Ground state of 3 logarithmic charges on the half-line x > −2 beside 2 fixed charges

3 classical unit charges move on the half-line x > −2, with the pair energy −ln|x − x′|. Each also has the energy U(x) = (1/2)x − (3/2) ln|x + 2| − 5 ln|x|, from a uniform field, a charge 3/2 fixed at −2 and a charge 5 fixed at 0. Find the lowest energy E₀, and how many charges lie on each side of 0.

Bounds, including the cost of any other n, are rounded outwards (lower ones down, upper ones up). Gaps come from the printed bounds.

With the order fixed, and the number n of charges left of 0, every term is convex, so the energy lies above its tangent plane and a stationary point is that sector's minimum. Following Stieltjes, let y = Π(x − x_i). The force on x_i from the other mobile charges is y″/(2y′), and must equal U′ = 1/2 − (3/2)/(x + 2) − 5/x. So (x² + 2x)y″ + (−x² + 11x + 20)y′ vanishes at all 3 zeros of y, and is a multiple of y. The leading power fixes the factor as −3x + λ, with λ still free.

Moving −3xy to the left leaves a tridiagonal eigenvalue problem for λ:
1 ↦ 3x
x ↦ 2x² + 11x + 20
x² ↦ x³ + 24x² + 44x
x³ ↦ 39x³ + 72x²
The leading minors of λ minus this matrix, by the three-term recursion, are
λ
λ² − 11λ − 60
λ³ − 35λ² + 116λ + 1440
λ⁴ − 74λ³ + 1409λ² − 2292λ − 51840

The last has 4 real roots. Each gives a y with a different n, as isolating its zeros in interval arithmetic shows, so every sector is covered. Σx and E use the unrounded zeros.
λ | Σx | zeros | n | E, at least
−4.784 | 43.784 | 8.259, 13.919, 21.605 | 0 | −35.945648
9.724 | 29.276 | −1.6, 11.444, 19.433 | 1 | −29.5470
25.702 | 13.298 | −1.737, −1.298, 16.333 | 2 | −18.1515
43.359 | −4.359 | −1.807, −1.493, −1.058 | 3 | −1.5674
Each sector attains its E, so −35.945648 ≤ E₀ ≤ −35.945647, with n = 0. Any other n costs at least 6.3 more. For n = 0, y ≈ x³ − 43.78x² + 594.1x − 2484.

Cluster bounds, for comparison. Averaging over all subsets of m charges, E is 6/(m(m − 1)) times the mean energy of a subset in the weaker field tU, with t = (m − 1)/2. The same equation gives a subset's minimum. The last column is the gap per pair, relative to the unit coupling.
m | t | best positions | minimum | factor | lower bound | gap
2 | 1/2 | 9.124, 20.064 | −12.24730 | 3 | −36.742 | 27%